Onsager's bound for 40 ions in an anisotropic harmonic trap

40 classical point ions move in three dimensions, each of charge q = 1. A pair at distance r has the energy qq′/r, and the trap gives each particle (x² + 4y² + 4z²)/2. Enclose the lowest energy E₀.

Bounds are rounded outwards (lower ones down, upper ones up), and the balanced spring constants down. Gaps come from the printed bounds.

Onsager's idea is to smear each charge over a ball of radius a. By Newton's theorem that can only lower the repulsions, and it adds the self-energy 3q²/(5a). The result is a charged fluid, whose energy is convex in its density, so it can't lie below the fluid's equilibrium.

The fluid. A uniform ellipsoid with charge Q = 40 cancels the trap if its semi-axes have the product 3Q/9 = 40/3 and its depolarizing factors are 1/9, 4/9 and 4/9. The semi-axes X, Y, Z = 4.87398, 1.65397, 1.65397 balance spring constants of 0.99999, 3.99999, 3.99999, just below the true ones, which keeps the bound valid. Its energy is 0.9Q² R_F(X², Y², Z²) = 1440 × 0.380338 ≈ 547.687, with Carlson's elliptic integral.

Smearing also raises a particle's trap energy by (9/10)qa². The two costs are least at a³ = (1/3)q, when the ball has the fluid's density, and then total 0.9q²/a. So a = 0.6934, and with the unrounded a each particle costs 1.29802. Subtracting 51.921 gives E₀ ≥ 495.76.

The best of 300 numerical descents gives 495.76 ≤ E₀ ≤ 496.80. Smearing adds 3.846 to each of its second moments Σqx², which the table compares with the fluid's.
axis | fluid's edge | farthest particle | fluid's moment | crystal's | smeared crystal's
x | 4.87 | 4.27 | 190.0 | 185.2 | 189.0
y | 1.65 | 1.16 | 21.88 | 18.29 | 22.14
z | 1.65 | 1.14 | 21.88 | 18.21 | 22.06

Overlapping balls account for 12.7% of the gap (uncertified, from unrounded values): 125 pairs within 1.39, the closest at 1.11. The rest is the smeared crystal's energy above the fluid's. Relative to the correlation energy, 50.89, by which the crystal undercuts the 547.687 of the fluid, the gap is 2.0%. Other shapes, each at its best size, do no better:
smearing | lower bound | gap
hollow spheres | 493.17 | 7.1%
Gaussian clouds | 494.00 | 5.5%

By the virial theorem the trap holds a third of E₀, so in any ground state its energy is between 165.25 and 165.60.